The saturation field of the spin-(½, 3/2) Heisenberg two-leg ladder with single-ion anisotropy and biquadratic exchange

Each cell n ∈ ℤ has spins aₙ and bₙ of lengths ½ and 3/2 (ħ = 1), and

H = H₀ − h Sᶻ_total, with H₀ = Σₙ [aₙ·aₙ₊₁ + bₙ·bₙ₊₁ − 0.5 [aₙ·bₙ + (bᶻₙ)²] − 0.1 (bₙ·bₙ₊₁)²].

Bracket h_sat, the least h at which the polarized state is a ground state.

Bounds and percentage ranges are rounded outwards (lower ends down, upper ends up), but values after ≈ are rounded to the nearest. Excesses come from the printed numbers.

The polarized state has ⟨H₀⟩ = 1/4 + 9/4 − 0.5 × 3/4 − 0.5 × 9/4 − 0.1 × 81/16 = 0.49375 per cell. A magnon (one spin lowered by a step) of momentum k costs an eigenvalue of h + T, where the Hermitian matrix T has

T_aa = −0.25 + cos k, T_bb = −1.3 + 2.55 cos k, T_ab = −0.25√3.

With u = cos k, det(h + T) = h² + 3.55uh − 1.55h + 2.55u² − 1.9375u + 0.1375. This is (h + 0.5)(h + 1.5) at k = 0 and h² − 5.1h + 4.625 at k = π. Over all k, the largest root in h occurs at k = π. Below it a magnon lowers the energy, so h_sat ≥ h₁ = (51 + √751)/20 ≈ 3.92022.

N magnons that change H₀ by E prove h_sat ≥ −E/N. A site named twice is lowered twice. On Bloch sums of the magnon pairs b₁b₁, b₁b₂, b₁b₃ and b₁b₄ with momentum 0, H₀ changes by [[−4.8, 2.1√3, 0, 0], [2.1√3, −2.15, 2.55, 0], [0, 2.55, −2.6, 2.55], [0, 0, 2.55, −2.6]], with lowest level at most −7.9402, so h_sat ≥ 3.9701, above h₁. Each row below limits the span from the first magnon to the last, in sites ordered a₁, b₁, a₂, …, which cramps the larger N.

N | greatest span | states | momentum | mean span | h_sat ≥ | above h₁?
2 | 48 | 97 | 0 | 2.5 | 4.0692 | yes
3 | 24 | 601 | π | 5.9 | 4.0795 | yes
4 | 12 | 668 | 0 | 7.3 | 4.0045 | yes
5 | 8 | 496 | π | 6.1 | 3.7530 | no
6 | 6 | 269 | 0 | 5.0 | 3.4246 | no

The three magnons favour b₁b₁b₁ (11%), b₁b₁b₂ (7.2%) and b₁b₂b₂ (7.2%), with the rest spread over other configurations. A matrix-product state of bond dimension 16 has ⟨H₀⟩ ≤ −1.15337 and ⟨Sᶻ⟩ ≥ 1.59866 per cell, which gives h_sat ≥ (0.49375 + 1.15337)/(2 − 1.59866) ≥ 4.1040.

From above, H is the sum of the translates of

K = a₁·a₂ + b₁·b₂ − (1/4) [a₁·b₁ + a₂·b₂ + (bᶻ₁)² + (bᶻ₂)²] − (1/10) (b₁·b₂)² − h[(1/2) (aᶻ₁ + aᶻ₂ + bᶻ₁ + bᶻ₂)],

whose polarized state lies below all its states with 1, 2, 3 and 4 magnons beyond h ≈ 3.920, 4.3554, 4.105 and 3.580 respectively (no larger number needs more than the highest of these), so h_sat ≤ 4.356. Longer runs of sites, and added terms that cancel between translates, give these upper bounds:

best cluster tried of each length | equal shares | best terms added | excess over 4.1040 | time
a₁…b₂ | 4.356 | 4.356 | 6.1% | 0.1 s
b₁…b₃ | 5.167 | 4.245 | 3.4% | 0.3 s
b₁…a₄ | 5.177 | 4.243 | 3.4% | 0.6 s
a₁…a₄ | 5.265 | 4.242 | 3.4% | 3 s

So 4.1040 ≤ h_sat ≤ 4.242, which exceeds h₁ by 4.6 to 8.3%. The lower bound comes from the matrix-product state, and the upper from the row a₁…a₄, by separate certificates that are not printed.

With coupling g on (bₙ·bₙ₊₁)², and 2, 3 and 4 magnons kept within spans of only 32, 16 and 10 sites, which can understate or hide their binding:

g | h₁ | reached at | from 2 to 4 magnons | best upper bound on b₁…a₄
−0.05 | (111 + √4021)/40 ≈ 4.3603 | k = π | not needed | 4.3603
−0.15 | (93 + √2149)/40 ≈ 3.4839 | k = π | 4.1048 (N = 3) | 4.3314
−0.2 | (21 + √91)/10 ≈ 3.0539 | k = π | 4.2281 (N = 3) | 4.5128
−0.3 | (33 + √139)/20 ≈ 2.2395 | k = π | 4.5499 (N = 3) | 4.8865
−0.4 | (12 + √19)/10 ≈ 1.6359 | k = π | 4.9041 (N = 3) | 5.2684